Raising a lower bound a few operators at a time: 5 electrons in 5 orbitals of BeN at 1.23 Å

BeN, with its nuclei 1.23 Å apart along z. We keep 5 electrons in 5 localized ROHF/cc-pVDZ orbitals of the doublet, and freeze the other 6. Filled in the mean field: 1 = σ(Be–N), 2 = πx(Be–N). Half filled: 3 = πy(Be–N). Empty: 4 = πx*(Be–N), 5 = σ*(Be–N).

Let a_p and b_p remove an up and a down electron from orbital p, and E_pq = a_p†a_q + b_p†b_q. Then H = Σ h_pq E_pq + ½ Σ (pq|rs) (E_pq E_rs − δ_qr E_ps) is defined by these rounded integrals, with h_pq = h_qp and (pq|rs) = (qp|rs) = (rs|pq). Any others are set to zero. That can drop small repulsion integrals, apart from their mean field, which we add to h. With that and the rounding, this H is only a model of the active space. Energies are in millihartree.
h11 = −3242, h22 = −2333, h33 = −2422, h44 = −1726, h55 = −1452, h15 = 385, h24 = 473
(11|11) = 726, (11|22) = 560, (11|33) = 588, (11|44) = 459, (11|55) = 466, (22|22) = 502, (22|33) = 477, (22|44) = 423, (22|55) = 397, (33|33) = 550, (33|44) = 404, (33|55) = 409, (44|44) = 400, (44|55) = 355, (55|55) = 357
(12|12) = 100, (13|13) = 107, (14|14) = 35, (15|15) = 76, (23|23) = 23, (24|24) = 116, (25|25) = 31, (34|34) = 12, (35|35) = 30, (45|45) = 32
(11|15) = −136, (11|24) = −144, (22|15) = −80, (22|24) = −114, (33|15) = −93, (33|24) = −117, (44|15) = −55, (44|24) = −61, (55|15) = −56, (55|24) = −56
(12|14) = −42, (12|45) = 47, (13|35) = −7, (14|25) = 20, (14|45) = −15, (15|24) = 72, (23|34) = −9, (25|45) = 6

E₀ is the lowest energy of this finite-basis H for 5 electrons with total spin 1/2. ⟨H⟩ is linear in the moments γ_pq = ⟨E_pq⟩ and Γ(pq|rs) = ⟨E_pq E_rs⟩ − δ_qr γ_ps, the spin-free one- and two-electron reduced density matrices (RDMs). As H is real, we can take the state to be real, with γ_pq = γ_qp and Γ(pq|rs) = Γ(rs|pq) = Γ(qp|sr). Minimizing ⟨H⟩ over all values of the moments that meet a chosen set of necessary conditions is a semidefinite program, and gives a lower bound (the variational 2-RDM method, or bootstrap).

Our operators are the excitations E_pq, the triplet excitations M_pq = √6 b_p†a_q, the singlet pairs S_pq = b_q a_p + b_p a_q, the triplet pairs T_pq = √6 a_q a_p, the hole pairs S† and T†, and c_p = √2 a_p and c†. The square roots only clear fractions. Averaging a state over all directions of its spin leaves γ and Γ unchanged, so we always do so, for trial states too. Then γ and Γ determine the averages of our operators' products. Normal ordering gives
⟨E_pq†E_rs⟩ = δ_pr γ_qs + Γ(qp|rs)
⟨M_pq†M_rs⟩ = 3δ_pr γ_qs − Γ(qp|rs) − 2Γ(qs|rp)
⟨S_pq†S_rs⟩ = Γ(pr|qs) + Γ(ps|qr)
⟨T_pq†T_rs⟩ = Γ(pr|qs) − Γ(ps|qr)
For holes, add 2δ_pq w_rs + 2δ_rs w_pq − δ_ps w_rq − δ_rq w_ps to each Γ(pq|rs), where w = δ − γ.

The N-representability conditions that we impose are:
- Sum rules, two for the number of electrons and one for the total spin: Σ γ_pp = 5, Σ_r Γ(pq|rr) = 4γ_pq and Σ Γ(pq|qp) = −4.
- Box bounds: 0 ≤ γ_pp ≤ 2, 0 ≤ Γ(pp|qq) ≤ 4, and any other γ is within ±1 and Γ within ±2.
- ⟨A†A⟩ ≥ 0 for each single operator A above.
- The square O†O has ⟨O†O⟩ ≥ 0 for every real combination O of the operators in a chosen basis, so that their moment matrix ⟨A†B⟩ is positive semidefinite. It has a block for each type of operator, and the constant 1 counts as type E. Complete blocks give the P (S, T), Q (S†, T†) and G (E, M) conditions.

This H is small enough to diagonalize, so we do that first. To make a trial state, we take the main kets of the exact lowest state, and optimize and round their amplitudes. This trial state, which we don't normalize, gives an upper bound. In its kets, pq creates the singlet pair a_p†b_q† + a_q†b_p†, pp creates a_p†b_p†, and a lone p creates a_p†.
ψ = 200|11 22 3⟩ − 31|11 44 3⟩ − 8|11 34 2⟩ − 6|22 55 3⟩ − 5|11 55 3⟩ − 5|15 24 3⟩ + 4|12 45 3⟩ − 3|22 44 3⟩ − 2|22 35 1⟩ + 2|44 55 3⟩
Its energy is U ≈ −8335.040, and its correlation energy, counted from its first ket, is 31. The orbitals hold 1.99, 1.94, 1.00, 0.06 and 0.01 electrons. By the gap we mean U minus the lower bound, and by a gain or loss a rise or fall of the lower bound. We also solve with complete blocks beforehand, and use that bound and E₀ to judge our progress and decide when to stop.

We start with the operators that act on a single orbital:
Complete blocks: c, c†
Block E: 1, E11, E22, E33, E44, E55
Block M: M11, M22, M33, M44, M55
Block S: S11, S22, S33, S44, S55
Block S†: S11†, S22†, S33†, S44†, S55†
The bound is then −11147.

At each step we look for single operators or small groups that would rule out the current minimizer, and shortlist them, mainly by cheap estimates that use ψ. We try each candidate by solving again, and keep the one that raises the bound most per operator. Those that we show or work through are picked afterwards: the winner, and a sample that favours large gains and violations. Choices are made before rounding, and ties or very near ties are broken arbitrarily. Gains, losses and computed bounds follow from the rounded gaps, so a very small gain or loss shows as zero. Moments, matrix entries, weights and other diagnostics are each rounded from unrounded values, so they can disagree in the last digits, or show as zero when small. Numbers are computed in floating point unless they are called proved. Proved bounds are rounded outwards, and the windows between them come from the printed numbers, as do percentages. By the minimizer we mean the optimal moments, taken near their analytic centre if they aren't unique.

In tables, O combines the new operators, and perhaps some already in the basis, so that its square has a negative average at the minimizer.

Steps 1 and 2, showing only what we keep:
step | gap | add | O | ⟨O†O⟩ | in ψ | gain
1 | 2812 | E15, E24 | E15 + E24 + E55 | −12 | 0.1 | 1335
2 | 1477 | E42 | E15 + 0.6 E42 | −1.7 | 0.55 | 291

The dual solution is a certificate: it writes ⟨H⟩ as the bound plus nonnegative terms, such as weighted squares. A term's slack is its value in ψ, so the slacks add up to the gap and show where the bound, or ψ, falls short. In a tight certificate, an operator's square can therefore have a large weight only if the operator nearly annihilates ψ. A certificate's split into squares isn't unique, so squares that we quote in different places can come from different splits.

Step 3. The gap is 1186. We try 22 candidates, and show 11.
Slack in each block or other part of the certificate, leaving out any that rounds to zero: box bounds 1167, single operators 2, E 13, M 2, S 1, S† 1.
Terms with most slack, taking at most one from each block: 94(2 + Γ(12|54)) has 188; 94(2 + Γ(12|45)) has 186; 84(2 − Γ(12|41)) has 171.
(a) The minimizer has Γ(12|41) = 2 (−0.03 in ψ; coefficient −84 in ⟨H⟩, counting every term with this moment), γ11 = 1.98, γ44 = 0.05, Γ(11|11) = 1.97, Γ(11|24) = 0.37, Γ(22|44) = 0.03 and Γ(24|42) = 0.03. For O = M11 + M24,
⟨O†O⟩ = [3γ11 − 3Γ(11|11)] + [3γ44 − 2Γ(22|44) − Γ(24|42)] − 2[Γ(11|24) + 2Γ(12|41)] = 0.03 + 0.06 − 8.74 = −8.65, against 0.16 in ψ.
Adding M24 would constrain Γ(12|41), Γ(23|34) and Γ(25|54), whose box-bound terms have slack 171 + 35 + 24 = 230. It gains 232.
(b) The minimizer has Γ(25|45) = −2 (0.00 in ψ; coefficient 12 in ⟨H⟩) and Γ(55|55) = 0.01. For O = S24 + S55,
⟨O†O⟩ = [Γ(22|44) + Γ(24|42)] + 2Γ(55|55) + 4Γ(25|45) = 0.06 + 0.02 − 8.00 = −7.92, against 0.01 in ψ.
Adding S24 would constrain Γ(12|14), Γ(23|43) and Γ(25|45), whose box-bound terms have slack 168 + 36 + 24 = 228. It gains 208.
(c) The minimizer has Γ(14|45) = 2 (0.00 in ψ; coefficient −30 in ⟨H⟩), Γ(12|45) = −2 (−0.02 in ψ; coefficient 94 in ⟨H⟩), γ22 = 1.92, γ24 = 0.18, Γ(12|21) = −1.92, Γ(14|41) = −0.04 and Γ(45|54) = −0.01. For O = E12 − E14 + E54,
⟨O†O⟩ = [γ22 + Γ(12|21)] + [γ44 + Γ(14|41)] + [γ44 + Γ(45|54)] − 2[γ24 + Γ(12|41)] + 2Γ(12|45) − 2Γ(14|45) = 0.00 + 0.01 + 0.04 − 4.36 − 4.00 − 4.00 = −12.31, against less than 0.1 in ψ.
Adding E12, E14 and E54 would constrain Γ(12|45), Γ(12|41) and Γ(14|45), whose box-bound terms have slack 186 + 171 + 60 = 417. They gain 423, though none of them helps alone.
Gains from other candidates: E12, E14 and E45 → 424; E12 and E45 → 187; M14, M25 and M45 → 336; M42 → 191; S15 → 88; S15† → 85; S24† → 222; T14† and T25† → 163.
We keep M24, which moves an electron from πx*(Be–N) to πx(Be–N) and flips its spin. Since M24 takes an electron from the nearly empty πx*(Be–N), it nearly annihilates ψ, and its square averages to only 0.15 there. The new certificate has M24 in the square of M24 + 0.87 M11 − 0.61 M44 + 0.19 M33 + …, with weight 24, and its cross terms with M24 supply all of the coefficient −84 of Γ(12|41) in ⟨H⟩.

Step 4. The gap is 954. We try 22 candidates, and show 11.
(a) The minimizer has Γ(14|45) = 2 (0.00 in ψ; coefficient −30 in ⟨H⟩), γ44 = 0.06, γ55 = 0.02, Γ(11|55) = 0.01, Γ(15|44) = −0.01, Γ(15|51) = 0.01 and Γ(44|44) = 0.05. For O = M15 + M44,
⟨O†O⟩ = [3γ55 − 2Γ(11|55) − Γ(15|51)] + [3γ44 − 3Γ(44|44)] − 2[2Γ(14|45) + Γ(15|44)] = 0.03 + 0.03 − 7.98 = −7.92, against 0.04 in ψ.
Adding M15 would constrain Γ(12|45), Γ(14|45) and Γ(13|35), whose box-bound terms have slack 186 + 60 + 28 = 274. It gains 268.
(b) The minimizer has Γ(14|25) = −2 (0.01 in ψ; coefficient 40 in ⟨H⟩) and Γ(14|45) = 2 (0.00 in ψ; coefficient −30 in ⟨H⟩). For A = M24, B = M44 and C = M51,
⟨A†A⟩ = 3γ44 − 2Γ(22|44) − Γ(24|42) = 0.17
⟨A†B⟩ = −3Γ(24|44) = 0.03, ⟨B†B⟩ = 3γ44 − 3Γ(44|44) = 0.01
⟨A†C⟩ = −2Γ(14|25) − Γ(15|24) = 4.23, ⟨B†C⟩ = −2Γ(14|45) − Γ(15|44) = −3.99, ⟨C†C⟩ = 3γ11 − 2Γ(11|55) − Γ(15|51) = 5.92
So O = A − B − 0.9C has ⟨O†O⟩ = −10, against 4.8 in ψ.
Adding M51 would constrain Γ(14|25), Γ(14|45) and Γ(13|35), whose box-bound terms have slack 80 + 60 + 28 = 168. It gains 120.
Gains from other candidates: E14, E21 and E45 → 411; E14, E21 and E54 → 406; M14 and M25 → 252; M14 and M45 → 59; S15 → 87; S24 → 215; S24† → 225; T14, T25 and T45 → 242; T14† and T25† → 169.
We keep M15, which moves an electron from σ*(Be–N) to σ(Be–N) and flips its spin. Since M15 puts an electron into the nearly full σ(Be–N), it nearly annihilates ψ, and its square averages to only 0.0084 there. The new certificate has M15 in the square of M15 − 0.62 M55 − 0.52 M11 − 0.33 M24 + …, with weight 70, and its cross terms with M15 supply all of the coefficient 94 of Γ(12|45) in ⟨H⟩.

Step 5. The gap is 686. We try 22 candidates, and show 10.
Slack by part: box bounds 664, single operators 1, E 7, M 10, S 2, S† 2.
Terms with most slack: 94(2 + Γ(12|54)) has 188; 84(2 − Γ(12|14)) has 168; 40(2 + Γ(14|25)) has 80.
(a) The minimizer has Γ(23|43) = 2 (0.00 in ψ; coefficient −18 in ⟨H⟩), γ22 = 1.92, γ33 = 1.00, γ44 = 0.07, Γ(22|44) = 0.00, Γ(24|42) = 0.00 and Γ(33|33) = 0.01. For O = S24† − S33†,
⟨O†O⟩ = [2 − γ22 − γ44 + Γ(22|44) + Γ(24|42)] + [4 − 4γ33 + 2Γ(33|33)] − 4Γ(23|43) = 0.01 + 0.02 − 8.00 = −7.97, against 0.01 in ψ.
Adding S24† would constrain Γ(12|14), Γ(23|43) and Γ(25|45), whose box-bound terms have slack 168 + 36 + 24 = 228. It gains 224.
(b) For O = S24 − S33,
⟨O†O⟩ = [Γ(22|44) + Γ(24|42)] + 2Γ(33|33) − 4Γ(23|43) = 0.00 + 0.02 − 8.00 = −7.98, against 0.01 in ψ.
Adding S24 would constrain Γ(12|14), Γ(23|43) and Γ(25|45), whose box-bound terms have slack 168 + 36 + 24 = 228. It gains 215.
(c) The minimizer has Γ(13|53) = 2 (0.00 in ψ; coefficient −14 in ⟨H⟩), Γ(14|52) = −2 (0.00 in ψ; coefficient 40 in ⟨H⟩), Γ(11|55) = 0.01, Γ(12|54) = −2 and Γ(15|51) = 0.01. For O = S15 + S24 − S33,
⟨O†O⟩ = [Γ(11|55) + Γ(15|51)] + [Γ(22|44) + Γ(24|42)] + 2Γ(33|33) + 2[Γ(12|54) + Γ(14|52)] − 4Γ(13|53) − 4Γ(23|43) = 0.02 + 0.00 + 0.02 − 8.00 − 8.00 − 8.00 = −23.96, against less than 0.1 in ψ.
Adding S15 and S24 would constrain Γ(12|54), Γ(12|14), Γ(14|52), Γ(14|54) and 3 more, whose box-bound terms have slack 188 + 168 + 80 + 60 + 88 = 584. They gain 463, and separately they gain 88 and 215.
Gains from other candidates: E12, E14 and E45 → 246; E14 and E45 → 59; M12, M41 and M45 → 267; M14 and M25 → 251; M14, M25 and M45 → 312; M14 and M45 → 59; M42 → 79.
We keep S15 and S24. The new certificate has S24 in the square of S24 − 0.12 S11 + 0.12 S15 + 0.04 S44 + …, with weight 169, and its cross terms with S24 supply all of the coefficient 40 of Γ(14|52) in ⟨H⟩.

Step 6. The gap is 223.4. We try 22 candidates, and show 12.
(a) The minimizer has Γ(12|54) = −2 (−0.01 in ψ; coefficient 94 in ⟨H⟩), γ44 = 0.09, γ55 = 0.03, Γ(11|44) = 0.16, Γ(14|41) = −0.07, Γ(14|52) = 1.99, Γ(22|55) = 0.03 and Γ(25|52) = −0.01. For O = M14 − M25,
⟨O†O⟩ = [3γ44 − 2Γ(11|44) − Γ(14|41)] + [3γ55 − 2Γ(22|55) − Γ(25|52)] + 2[2Γ(12|54) + Γ(14|52)] = 0.02 + 0.04 − 4.02 = −3.96, against 0.01 in ψ.
Adding M14 and M25 would constrain Γ(12|54), whose box-bound term has slack 108. They gain 105.3, though neither helps alone.
(b) The minimizer has Γ(14|25) = −2 (0.01 in ψ; coefficient 40 in ⟨H⟩), γ11 = 1.97, Γ(11|55) = 0.01, Γ(15|24) = −0.24, Γ(15|51) = 0.00, Γ(22|44) = 0.03 and Γ(24|42) = 0.03. For O = M24 − 0.5 M51,
⟨O†O⟩ = [3γ44 − 2Γ(22|44) − Γ(24|42)] + 0.25[3γ11 − 2Γ(11|55) − Γ(15|51)] + [2Γ(14|25) + Γ(15|24)] = 0.18 + 1.47 − 4.24 = −2.59, against 1.5 in ψ.
Adding M51 would constrain Γ(14|25), whose box-bound term has slack 80. It gains 68.3.
Gains from other candidates: E14 and E25 → 106.1; E14 and E52 → 70.3; E21 and E54 → 101.7; M14, M25 and M41 → 175.0; M21 and M54 → 73.3; M42 → 80.3; S12 and S45 → 81.8; S15† → 0.6; T15 and T24 → 107.7; T15† and T24† → 107.1.
We keep M42, which moves an electron from πx(Be–N) to πx*(Be–N) and flips its spin. To see why M24 and M42 go together, note that M24|11 44 3⟩ = −M42|11 22 3⟩. These kets have amplitudes −31 and 200 in ψ, so they cancel in M24 − 0.15 M42. Its square averages to 0.0075 in ψ, against 0.15 for M24 alone. The new certificate has M42 in the square of M24 + 0.81 M15 − 0.25 M42 + 0.16 M11 + …, with weight 49, and its cross terms with M42 supply all of the coefficient 40 of Γ(14|25) in ⟨H⟩.

Step 7. The gap is 143.1. We try 19 candidates, and show 10.
Slack by part: box bounds 108, single operators 1, E 6, M 11, S 14, S† 3.
Terms with most slack: 54(2 + Γ(12|54)) has 108.
(a) The minimizer has Γ(14|52) = 2.00 (0.00 in ψ; coefficient 40 in ⟨H⟩), γ22 = 1.91, γ55 = 0.03, Γ(11|22) = 3.78, Γ(12|21) = −1.91, Γ(12|54) = −2, Γ(44|55) = 0.02 and Γ(45|54) = −0.02. For O = M12 + M45,
⟨O†O⟩ = [3γ22 − 2Γ(11|22) − Γ(12|21)] + [3γ55 − 2Γ(44|55) − Γ(45|54)] − 2[Γ(12|54) + 2Γ(14|52)] = 0.08 + 0.07 − 4.00 = −3.85, against 0.04 in ψ.
Adding M12 and M45 would constrain Γ(12|54), whose box-bound term has slack 108. They gain 102.4, though neither helps alone.
(b) The minimizer has Γ(11|55) = 0.00, Γ(15|51) = 0.00, Γ(22|44) = 0.03 and Γ(24|42) = 0.03. For O = T15 + T24,
⟨O†O⟩ = [Γ(11|55) − Γ(15|51)] + [Γ(22|44) − Γ(24|42)] + 2[Γ(12|54) − Γ(14|52)] = 0.00 + 0.00 − 8.00 = −8.00, against 0.01 in ψ.
Adding T15 and T24 would constrain Γ(12|54), whose box-bound term has slack 108. They gain 107.9.
Gains from other candidates: E12 and E45 → 106.9; E14 and E25 → 106.3; E21 and E54 → 103.2; M14 and M25 → 104.8; M21 and M54 → 75.6; S12 and S45 → 7.9; S24† → 11.8; T15† and T24† → 107.8.
We keep T15 and T24. The new certificate has T24 in the square of T24 + 0.57 T15, with weight 24, and its cross terms with T24 supply 27 of the coefficient 94 of Γ(12|54) in ⟨H⟩.

If a square averages to −v at the minimizer, forcing it up to zero should raise the bound by about kv²/2, where k is its stiffness. A new operator often gains more than that, since it allows other squares too. One extra solve gives the stiffness of every square: 1/k = gᵀ(∇²Φ)⁻¹g, where g is the gradient of that average with respect to the independent moments, and Φ = −μ Σ log det is the interior-point solver's barrier, summed over the blocks and scalar inequalities, at the central path's point with μ = gap/200. These estimates can be a poor guide, so we leave them out at steps where box bounds account for much of the gap, and out of a step's table, or its set of worked examples, if that has an estimate far above the gap.

Step 8. The gap is 35.2. We try 22 candidates, and show 8.
Slack by part: single operators 1.2, E 6.2, M 10.4, S 14.2, S† 3.1, T 0.1.
Terms with most slack: the square of S24 − 0.26 S55 − 0.15 S11 + 0.04 S15 + … with weight 147 has 13; the square of M15 − 0.12 M11 − 0.1 M42 − 0.1 M24 + … with weight 111 has 8.
(a) The minimizer has Γ(15|15) = −0.224 (−0.06 in ψ; coefficient 76 in ⟨H⟩), Γ(15|24) = −0.247 (−0.14 in ψ; coefficient 144 in ⟨H⟩), γ11 = 1.97, γ22 = 1.91, γ55 = 0.033, Γ(15|42) = 0.04, Γ(15|51) = 0.001 and Γ(24|42) = 0.03. For O = E15 + 0.1 E42 + 0.1 E51,
⟨O†O⟩ = [γ55 + Γ(15|51)] + 0.01[γ22 + Γ(24|42)] + 0.01[γ11 + Γ(15|51)] + 0.2Γ(15|24) + 0.2Γ(15|15) + 0.02Γ(15|42) = 0.034 + 0.019 + 0.020 − 0.049 − 0.045 + 0.001 = −0.020, against 0.012 in ψ.
Adding E51 would give the enlarged matrix the lowest eigenvalue −0.042, whose eigenvector's square has stiffness 7300, which suggests a gain of 6.4. It gains 7.9.
(b) The minimizer has Γ(12|14) = 0.24 (0.00 in ψ; coefficient −84 in ⟨H⟩), γ44 = 0.09, Γ(11|11) = 1.97 and Γ(22|44) = 0.03. For O = S11† − S24†,
⟨O†O⟩ = [4 − 4γ11 + 2Γ(11|11)] + [2 − γ22 − γ44 + Γ(22|44) + Γ(24|42)] − 4Γ(12|14) = 0.06 + 0.06 − 0.96 = −0.84, against 0.015 in ψ.
Adding S24† would give eigenvalue −0.44 and stiffness 140, so we expect 14. It gains 11.9.
(c) The minimizer has Γ(11|22) = 3.78, Γ(11|44) = 0.14, Γ(12|21) = −1.91 and Γ(14|41) = −0.06. For O = M14 + 0.9 M21,
⟨O†O⟩ = [3γ44 − 2Γ(11|44) − Γ(14|41)] + 0.81[3γ11 − 2Γ(11|22) − Γ(12|21)] − 5.4Γ(12|14) = 0.05 + 0.21 − 1.30 = −1.04, against 0.14 in ψ.
Adding M14 and M21 would give eigenvalue −0.59 and stiffness 48, so we expect 8.4. They gain 9.4, though neither helps alone.
Gains from other candidates: M12 and M14 → 1.5; M14 and M52 → 1.4; M51 → 7.5; S12 and S45 → 7.6; T12† and T14† → 0.8.
We keep S24†, which puts a singlet pair into πx(Be–N) and πx*(Be–N). The new certificate has S24† in the square of S11† − 0.35 S24† + 0.3 S22† + 0.08 S33† + …, with weight 65, and its cross terms with S24† supply −7.7 of the coefficient −18 of Γ(23|43) in ⟨H⟩.

Step 9. The gap is 23.34. We try 22 candidates, and show 9.
Slack by part: single operators 0.8, E 5.8, M 10.1, S 3.5, S† 2.9, T 0.2.
Terms with most slack: the square of M15 − 0.16 M55 − 0.15 M11 − 0.1 M42 + … with weight 117 has 7; the square of E15 + 0.3 E24 − 0.2 E11 + 0.32 + … with weight 376 has 5.
(a) The minimizer has Γ(15|15) = −0.21 (−0.06 in ψ; coefficient 76 in ⟨H⟩) and Γ(14|25) = −0.22 (0.01 in ψ; coefficient 40 in ⟨H⟩). For A = M15, B = M42 and C = M51,
⟨A†A⟩ = 3γ55 − 2Γ(11|55) − Γ(15|51) = 0.083
⟨A†B⟩ = −2Γ(14|25) − Γ(15|24) = 0.67, ⟨B†B⟩ = 3γ22 − 2Γ(22|44) − Γ(24|42) = 5.79
⟨A†C⟩ = −3Γ(15|15) = 0.64, ⟨B†C⟩ = −2Γ(12|45) − Γ(15|42) = 0.12, ⟨C†C⟩ = 3γ11 − 2Γ(11|55) − Γ(15|51) = 5.91
So O = A − 0.1B − 0.1C has ⟨O†O⟩ = −0.060, against 0.067 in ψ.
Adding M51 would give eigenvalue −0.13 and stiffness 640, so we expect 5.4. It gains 6.34.
(b) The minimizer has Γ(15|24) = −0.24 (−0.14 in ψ; coefficient 144 in ⟨H⟩) and Γ(15|15) = −0.21 (−0.06 in ψ; coefficient 76 in ⟨H⟩). For A = E15, B = E24, C = E42 and D = E51,
⟨A†A⟩ = γ55 + Γ(15|51) = 0.030
⟨A†B⟩ = Γ(15|42) = 0.040, ⟨B†B⟩ = γ44 + Γ(24|42) = 0.064
⟨A†C⟩ = Γ(15|24) = −0.24, ⟨B†C⟩ = Γ(24|24) = −0.31, ⟨C†C⟩ = γ22 + Γ(24|42) = 1.93
⟨A†D⟩ = Γ(15|15) = −0.21, ⟨B†D⟩ = Γ(15|24) = −0.24, ⟨C†D⟩ = Γ(15|42) = 0.04, ⟨D†D⟩ = γ11 + Γ(15|51) = 1.97
So O = A + 0.8B + 0.2C + 0.2D has ⟨O†O⟩ = −0.062, against 0.030 in ψ.
Adding E51 would give eigenvalue −0.044 and stiffness 7200, so we expect 7.0. It gains 8.38.
Gains from other candidates: M25 and M52 → 0.11; S12 and S45 → 7.96; S12† and S45† → 7.84; S15† → 0.10; S23† and S34† → 0.11; T25 and T45 → 0.06; T12†, T14† and T25† → 0.28.
We keep E51, which moves an electron from σ(Be–N) to σ*(Be–N).

Step 10. The gap is 14.96. We try 22 candidates, and show 11.
Slack by part: single operators 1.2, E 1.9, M 8.3, S 2.0, S† 1.1, T 0.5.
(a) The minimizer has Γ(14|25) = −0.18 (0.01 in ψ; coefficient 40 in ⟨H⟩). For A = M15, B = M42 and C = M51,
⟨A†A⟩ = 3γ55 − 2Γ(11|55) − Γ(15|51) = 0.0543
⟨A†B⟩ = −2Γ(14|25) − Γ(15|24) = 0.533, ⟨B†B⟩ = 3γ22 − 2Γ(22|44) − Γ(24|42) = 5.73
⟨A†C⟩ = −3Γ(15|15) = 0.262, ⟨B†C⟩ = −2Γ(12|45) − Γ(15|42) = 0.10, ⟨C†C⟩ = 3γ11 − 2Γ(11|55) − Γ(15|51) = 5.94
So O = A − 0.1B − 0.04C has ⟨O†O⟩ = −0.0057, against 0.038 in ψ.
Adding M51 would give eigenvalue −0.049 and stiffness 1700, so we expect 2.0. It gains 2.29.
(b) The minimizer has Γ(12|45) = −0.070 (−0.02 in ψ; coefficient 94 in ⟨H⟩), γ22 = 1.913 (1.943 in ψ), γ44 = 0.07, Γ(12|21) = −1.909 and Γ(45|54) = 0.00. For O = E12 + 0.6 E54,
⟨O†O⟩ = [γ22 + Γ(12|21)] + 0.36[γ44 + Γ(45|54)] + 1.2Γ(12|45) = 0.004 + 0.025 − 0.084 = −0.055, against 0.0026 in ψ.
Adding E12 and E54 would give eigenvalue −0.041 and stiffness 4700, so we expect 4.0. They gain 6.06, though neither helps alone.
(c) The minimizer has Γ(25|25) = −0.16 (−0.05 in ψ; coefficient 31 in ⟨H⟩) and Γ(22|55) = 0.034 (0.010 in ψ). For A = M25, B = M41 and C = M52,
⟨A†A⟩ = 3γ55 − 2Γ(22|55) − Γ(25|52) = 0.00
⟨A†B⟩ = −Γ(14|25) − 2Γ(15|24) = 0.53, ⟨B†B⟩ = 3γ11 − 2Γ(11|44) − Γ(14|41) = 5.75
⟨A†C⟩ = −3Γ(25|25) = 0.49, ⟨B†C⟩ = −2Γ(12|54) − Γ(14|52) = 0.01, ⟨C†C⟩ = 3γ22 − 2Γ(22|55) − Γ(25|52) = 5.68
So O = A − 0.1B − 0.1C has ⟨O†O⟩ = −0.090, against 0.051 in ψ.
Adding M25, M41 and M52 would give eigenvalue −0.085 and stiffness 390, so we expect 1.4. They gain 1.74, though none of them helps alone.
Gains from other candidates: M12 and M25 → 0.11; S12 and S45 → 4.68; S12† and S45† → 5.21; S15† → 0.21; T14 and T25 → 0.07; T14, T25 and T45 → 0.29; T12†, T14† and T25† → 0.06; T14† and T25† → 0.03.
We keep E12 and E54. The new certificate has E54 in the square of E12 + 0.59 E54, with weight 214.

Step 11. The gap is 8.90. We try 22 candidates, and show 8.
(a) The minimizer has Γ(22|55) = 0.029 (0.010 in ψ), Γ(14|25) = −0.12 (0.01 in ψ; coefficient 40 in ⟨H⟩), Γ(15|24) = −0.182 (−0.14 in ψ; coefficient 144 in ⟨H⟩), γ11 = 1.98, γ55 = 0.016, Γ(11|44) = 0.11, Γ(14|41) = −0.06 and Γ(25|52) = −0.016. For O = M25 − 0.1 M41,
⟨O†O⟩ = [3γ55 − 2Γ(22|55) − Γ(25|52)] + 0.01[3γ11 − 2Γ(11|44) − Γ(14|41)] + 0.2[Γ(14|25) + 2Γ(15|24)] = 0.006 + 0.058 − 0.097 = −0.033, against 0.021 in ψ.
Adding M25 and M41 would give eigenvalue −0.033 and stiffness 690, so we expect 0.38. They gain 0.62, though neither helps alone.
(b) The minimizer has Γ(23|34) = 0.21 (0.05 in ψ; coefficient −18 in ⟨H⟩) and Γ(14|25) = −0.12 (0.01 in ψ; coefficient 40 in ⟨H⟩). For A = M24, B = M33, C = M42 and D = M51,
⟨A†A⟩ = 3γ44 − 2Γ(22|44) − Γ(24|42) = 0.170
⟨A†B⟩ = −2Γ(23|34) − Γ(24|33) = −0.464, ⟨B†B⟩ = 3γ33 − 3Γ(33|33) = 2.94
⟨A†C⟩ = −3Γ(24|24) = 0.770, ⟨B†C⟩ = −2Γ(23|34) − Γ(24|33) = −0.46, ⟨C†C⟩ = 3γ22 − 2Γ(22|44) − Γ(24|42) = 5.76
⟨A†D⟩ = −2Γ(14|25) − Γ(15|24) = 0.431, ⟨B†D⟩ = −2Γ(13|35) − Γ(15|33) = 0.05, ⟨C†D⟩ = −2Γ(12|45) − Γ(15|42) = 0.04, ⟨D†D⟩ = 3γ11 − 2Γ(11|55) − Γ(15|51) = 5.94
So O = A + 0.14B − 0.1C − 0.07D has ⟨O†O⟩ = −0.017, against 0.064 in ψ.
Adding M51 would give eigenvalue −0.035 and stiffness 2500, so we expect 1.5. It gains 2.01.
Gains from other candidates: E25 → 0.25; M12 and M25 → 0.14; M14 and M45 → 0.04; M14 and M52 → 1.02; S12 and S45 → 2.10; S15† → 0.22.
We keep M51, which moves an electron from σ(Be–N) to σ*(Be–N) and flips its spin.

Step 12. The gap is 6.89. We try 22 candidates, and show 9.
(a) The minimizer has Γ(12|52) = −0.05 (0.00 in ψ; coefficient 0 in ⟨H⟩). For A = M25, B = M12 and C = M41,
⟨A†A⟩ = 3γ55 − 2Γ(22|55) − Γ(25|52) = 0.01
⟨A†B⟩ = −3Γ(12|52) = 0.16, ⟨B†B⟩ = 3γ22 − 2Γ(11|22) − Γ(12|21) = 0.03
⟨A†C⟩ = −Γ(14|25) − 2Γ(15|24) = 0.41, ⟨B†C⟩ = −3Γ(12|14) = −0.02, ⟨C†C⟩ = 3γ11 − 2Γ(11|44) − Γ(14|41) = 5.78
So O = A − 0.9B − 0.1C has ⟨O†O⟩ = −0.28, against 0.031 in ψ.
Adding M12, M25 and M41 would give eigenvalue −0.16 and stiffness 31, so we expect 0.40. They gain 0.37, though none of them helps alone.
(b) The minimizer has Γ(14|25) = −0.05 (0.01 in ψ; coefficient 40 in ⟨H⟩) and Γ(15|24) = −0.18 (−0.14 in ψ; coefficient 144 in ⟨H⟩). For A = S45, B = S25 and C = S12,
⟨A†A⟩ = Γ(44|55) + Γ(45|54) = 0.004
⟨A†B⟩ = Γ(24|55) + Γ(25|54) = −0.011, ⟨B†B⟩ = Γ(22|55) + Γ(25|52) = 0.01
⟨A†C⟩ = Γ(14|25) + Γ(15|24) = −0.23, ⟨B†C⟩ = Γ(12|25) + Γ(15|22) = 0.01, ⟨C†C⟩ = Γ(11|22) + Γ(12|21) = 1.91
So O = A + 0.3B + 0.1C has ⟨O†O⟩ = −0.028, against 0.0028 in ψ.
Adding S12, S25 and S45 would give eigenvalue −0.026 and stiffness 2400, so we expect 0.81. They gain 1.14, though none of them helps alone.
(c) The minimizer has Γ(12|52) = −0.053 (0.00 in ψ; coefficient 0 in ⟨H⟩), γ22 = 1.92, γ55 = 0.01, Γ(12|21) = −1.90 and Γ(25|52) = −0.01. For O = E25 + 0.8 E12,
⟨O†O⟩ = [γ55 + Γ(25|52)] + 0.64[γ22 + Γ(12|21)] + 1.6Γ(12|52) = 0.000 + 0.013 − 0.085 = −0.072, against 0.0086 in ψ.
Adding E25 would give eigenvalue −0.050 and stiffness 310, so we expect 0.39. It gains 0.35.
Gains from other candidates: M12 and M25 → 0.25; M12, M25 and M52 → 0.33; M14 and M52 → 0.46; S12 and S45 → 0.72; S15† → 0.30; T12†, T25† and T45† → 0.20.
We keep S12, S25 and S45. Note that S45|12 45 3⟩ = −2 S12|11 22 3⟩ and S45|15 24 3⟩ = S12|11 22 3⟩. In ψ, |12 45 3⟩, |15 24 3⟩ and |11 22 3⟩ have amplitudes 4, −5 and 200, so they cancel in S45 + 0.065 S12. Its square averages to 0.000078 in ψ, against 0.0084 for S45 alone. The new certificate has S12 in the square of S45 + 0.66 S25 + 0.08 S12, with weight 79, and its cross terms with S12 supply 13 of the coefficient 40 of Γ(14|25) in ⟨H⟩.

Step 13. The gap is 5.75. We try 25 candidates, and show 9.
Slack by part: single operators 1.1, E 1.1, M 1.8, S 1.3, S† 0.3, T 0.2.
Terms with most slack: the square of M55 + 0.93 M24 + 0.87 M11 + 0.64 M15 + … with weight 45 has 1.1; the square of S55 + 0.81 S15 − 0.29 S44 + 0.08 S24 + … with weight 56 has 0.5.
add | lowest eigenvector of the enlarged matrix | eigenvalue −v | eigenvector's square in ψ | k | kv²/2 | gain
E25 | 0.7 E25 + 0.6 E12 + 0.3 E54 | −0.026 | 0.0008 | 240 | 0.08 | 0.08
E45 | 0.8 E12 + 0.5 E54 − 0.4 E45 | −0.0019 | 0.0041 | 22000 | 0.04 | 0.15
M12, M25 | 0.7 M12 − 0.7 M25 | −0.071 | 0.014 | 22 | 0.06 | 0.05
M12, M45 | 0.7 M45 − 0.7 M12 | −0.0023 | 0.0063 | 2500 | 0.01 | 0.00
M14, M45 | 0.8 M45 + 0.6 M14 | −0.012 | 0.014 | 640 | 0.05 | 0.05
S13, S35 | S35 − 0.08 S13 | −0.0069 | 0.0084 | 6100 | 0.15 | 0.15
S15† | 0.7 S15† + 0.6 S22† − 0.3 S33† + 0.09 S44† + … | −0.047 | 0.0053 | 75 | 0.08 | 0.16
T12, T14, T25 | 0.9 T25 + 0.4 T14 − 0.009 T12 | −0.0027 | 0.0029 | 4900 | 0.02 | 0.03
T12†, T45† | T12† − 0.03 T45† | −0.0042 | 0.00053 | 25000 | 0.22 | 0.13
We keep S15†, which puts a singlet pair into σ(Be–N) and σ*(Be–N). The new certificate has S15† in the square of S11† + 0.7 S33† − 0.62 S15† − 0.35 S24† + …, with weight 11.

Step 14. The gap is 5.59. We try 22 candidates, and show 7.
add | eigenvector | −v | in ψ | k | kv²/2 | gain
E14, E21, E45 | 0.7 E45 − 0.4 E12 − 0.4 E14 − 0.3 E54 + … | −0.013 | 0.0009 | 6700 | 0.57 | 1.08
E25 | 0.7 E25 + 0.6 E12 + 0.3 E54 | −0.0059 | 0.0012 | 6500 | 0.11 | 0.14
S13, S35 | S35 − 0.08 S13 | −0.0072 | 0.0086 | 5800 | 0.15 | 0.16
S23†, S34† | S23† − 0.1 S34† | −0.019 | 0.032 | 1300 | 0.23 | 0.16
T12, T14, T25 | 0.9 T25 + 0.3 T14 − 0.008 T12 | −0.0025 | 0.0027 | 5400 | 0.02 | 0.04
T14, T25, T45 | 0.9 T25 + 0.3 T14 + 0.2 T45 | −0.0029 | 0.0025 | 4900 | 0.02 | 0.05
T12†, T45† | T12† − 0.03 T45† | −0.0044 | 0.00055 | 25000 | 0.24 | 0.14
We keep E14, E21 and E45. The new certificate has E21 in the square of E14 + 0.61 E12 − 0.47 E45 − 0.21 E21 + …, with weight 114, and its cross terms with E21 supply 22 of the coefficient 94 of Γ(12|45) in ⟨H⟩.

Step 15. The gap is 4.51. We try 23 candidates, and show 7.
add | eigenvector | −v | in ψ | k | kv²/2 | gain
E41 | E14 − 0.2 E45 − 0.1 E12 + 0.03 E41 + … | −0.0012 | 0.00052 | 110000 | 0.08 | 0.13
E52 | 0.7 E14 − 0.6 E12 − 0.3 E54 + 0.01 E52 + … | −0.00019 | 0.0012 | 440000 | 0.01 | 0.03
M25, M41, M52 | M25 − 0.06 M41 − 0.04 M52 | −0.0085 | 0.0020 | 2200 | 0.08 | 0.16
S13, S35 | S35 − 0.07 S13 | −0.0044 | 0.0067 | 6900 | 0.07 | 0.08
S23†, S34† | S23† − 0.2 S34† | −0.025 | 0.036 | 1200 | 0.38 | 0.18
T12, T45 | T45 − 0.025 T12 | −0.0020 | 0.00052 | 5100 | 0.01 | 0.01
T12†, T45† | T12† − 0.024 T45† | −0.0034 | 0.00052 | 16000 | 0.09 | 0.04
We keep E41, which moves an electron from σ(Be–N) to πx*(Be–N). Note that E14|22 44 3⟩ = E41|11 22 3⟩. These kets have amplitudes −3 and 200 in ψ, so they cancel in E14 + 0.015 E41. Its square averages to 0.00023 in ψ, against 0.00068 for E14 alone. The new certificate has E41 in the square of E14 − 0.33 E45 − 0.14 E12 + 0.017 E41 + …, with weight 152, and its cross terms with E41 supply 5.3 of the coefficient 35 of Γ(14|14) in ⟨H⟩.

Step 16. The gap is 4.38. We try 20 candidates, and show 9.
add | eigenvector | −v | in ψ | k | kv²/2 | gain
E25 | 0.7 E25 − 0.4 E45 + 0.4 E12 + 0.3 E14 + … | −0.0023 | 0.0010 | 14000 | 0.04 | 0.11
E31, E35 | E35 − 0.07 E31 | −0.0044 | 0.0068 | 3600 | 0.03 | 0.05
M14, M41, M52 | M14 − 0.06 M52 − 0.019 M41 | −0.0057 | 0.0011 | 2300 | 0.04 | 0.03
M25, M41, M52 | M25 − 0.05 M41 − 0.04 M52 | −0.0073 | 0.0019 | 2300 | 0.06 | 0.14
S23†, S34† | S23† − 0.2 S34† | −0.024 | 0.035 | 1200 | 0.35 | 0.17
T12, T14, T45 | T45 − 0.05 T14 − 0.024 T12 | −0.0015 | 0.00081 | 4900 | 0.01 | 0.01
T12, T25, T45 | T45 + 0.2 T25 − 0.024 T12 | −0.0023 | 0.0012 | 5000 | 0.01 | 0.02
T12†, T25† | T12† + 0.04 T25† | −0.00037 | 0.0042 | 17000 | <0.01 | 0.01
T12†, T45† | T12† − 0.025 T45† | −0.0036 | 0.00052 | 14000 | 0.09 | 0.05
We keep E25, which moves an electron from σ*(Be–N) to πx(Be–N).

Step 17. The gap is 4.27. We try 20 candidates, and show 7.
Terms with most slack: the square of M24 + 0.74 M15 − 0.41 M11 − 0.39 M55 + … with weight 38 has 1.0; the square of S24 + 0.5 S15 + 0.34 S44 − 0.06 S55 + … with weight 85 has 0.6; the square of E13 with weight 87 has 0.37.
The off-diagonal moments that lower the minimizer's energy most, relative to ψ, are γ15 = 0.003 (0.007 in ψ; coefficient 770 in ⟨H⟩), Γ(13|31) = −1.019 (−0.996 in ψ; coefficient 107 in ⟨H⟩) and Γ(23|34) = 0.16 (0.05 in ψ; coefficient −18 in ⟨H⟩).
add | eigenvector | −v | in ψ | k | kv²/2 | gain
E52 | 0.9 E25 − 0.2 E12 − 0.2 E45 + 0.04 E52 + … | −0.0026 | 0.00087 | 43000 | 0.15 | 0.23
M12, M14, M52 | 0.9 M14 + 0.4 M12 − 0.05 M52 | −0.0067 | 0.0035 | 4400 | 0.10 | 0.11
M25, M41, M52 | M25 − 0.05 M41 − 0.04 M52 | −0.0082 | 0.0018 | 2100 | 0.07 | 0.15
S13, S35 | S35 − 0.06 S13 | −0.0038 | 0.0062 | 6400 | 0.05 | 0.06
S23†, S34† | S23† − 0.2 S34† | −0.026 | 0.036 | 1500 | 0.51 | 0.25
T12†, T14†, T45† | T12† − 0.2 T14† − 0.023 T45† | −0.0039 | 0.00089 | 17000 | 0.13 | 0.06
T12†, T45† | T12† − 0.024 T45† | −0.0033 | 0.00053 | 17000 | 0.09 | 0.04
We keep E52, which moves an electron from πx(Be–N) to σ*(Be–N). Note that E25|11 55 3⟩ = E52|11 22 3⟩. These kets have amplitudes −5 and 200 in ψ, so they cancel in E25 + 0.025 E52. Its square averages to 0.00023 in ψ, against 0.0014 for E25 alone. The new certificate has E52 in the square of E25 + 0.59 E14 − 0.44 E45 + 0.04 E52 + …, with weight 77, and its cross terms with E52 supply 5.7 of the coefficient 31 of Γ(25|25) in ⟨H⟩.

Step 18. The gap is 4.04. We try 20 candidates, and show 8.
Slack by part: single operators 0.72, E 0.87, M 1.61, S 0.60, S† 0.04, T 0.20.
add | eigenvector | −v | in ψ | k | kv²/2 | gain
E13, E53 | E13 − 0.05 E53 | −0.0024 | 0.0053 | 21000 | 0.06 | 0.09
M12, M14, M52 | 0.9 M14 + 0.4 M12 − 0.05 M52 | −0.0077 | 0.0032 | 4100 | 0.12 | 0.15
M14, M52 | M14 − 0.05 M52 | −0.0049 | 0.0021 | 2600 | 0.03 | 0.03
S23†, S34† | S23† − 0.2 S34† | −0.028 | 0.037 | 1600 | 0.63 | 0.29
T12, T25, T45 | T45 + 0.2 T25 − 0.023 T12 | −0.0017 | 0.0013 | 4800 | 0.01 | 0.00
T14, T25, T45 | 0.8 T25 + 0.5 T45 + 0.2 T14 | −0.0019 | 0.0028 | 6600 | 0.01 | 0.02
T12†, T14† | T12† − 0.2 T14† | −0.0010 | 0.0045 | 19000 | 0.01 | 0.01
T12†, T45† | T12† − 0.024 T45† | −0.0034 | 0.00052 | 18000 | 0.10 | 0.06
We keep S23† and S34†. The new certificate has S34† in the square of S23† − 0.16 S34†, with weight 12, and its cross terms with S34† supply −4.0 of the coefficient −18 of Γ(23|34) in ⟨H⟩.

With 27 operators added, the bound is −8338.79 and the gap is 3.75. We stop here, because little is left to gain in this way.

To judge what completing one block would gain, we can add up kv²/2 over the negative eigenvectors that it would have at the last minimizer:
block | lowest eigenvalue | Σ kv²/2 | gain
E | −0.0024 | 0.05 | 0.07
M | −0.014 | 0.30 | 0.38
S | −0.0022 | 0.01 | 0.02
S† | −0.0021 | 0.03 | 0.08
T | −0.0038 | 0.06 | 0.07
T† | −0.0043 | 0.19 | 0.15
Completing every block, which gives all of P, Q and G, would leave a gap of 3.15. Adding the T1 and T2 conditions as well, ⟨O†O + OO†⟩ ≥ 0 for every cubic O, would leave 0.474.

The sum-of-squares certificate for the conditions that we chose, rounded to rational numbers and verified in exact arithmetic, proves E₀ ≥ −8338.80. These are some of its main squares:
weight | operator | slack
446 | E15 − 0.24 E11 + 0.22 E24 + 0.47 + … | 0.20
189 | E12 + 0.5 E54 − 0.39 E14 − 0.09 E45 + … | 0.17
132 | E24 + 0.25 E55 + 0.16 E42 + 0.24 + … | 0.26
105 | S11† + 0.28 S22† + 0.25 S33† − 0.15 S24† + … | 0.04
80 | M11 + 0.93 M55 − 0.42 M15 + 0.32 M44 + … | 0.78
29 | M24 + 0.69 M15 − 0.17 M42 + 0.12 M33 + … | 0.50
Note that E24|11 44 3⟩ = E42|11 22 3⟩. These kets have amplitudes −31 and 200 in ψ, so they cancel in E24 + 0.15 E42. Its square averages to 0.011 in ψ, against 0.058 for E24 alone.

With the trial state, we have proved −8338.80 ≤ E₀ ≤ −8335.04, a window of 3.76, or 12% of ψ's correlation energy. Our earlier diagonalization gave E₀ ≈ −8335.34, so the lower bound is off by 3.46 and the upper by 0.30.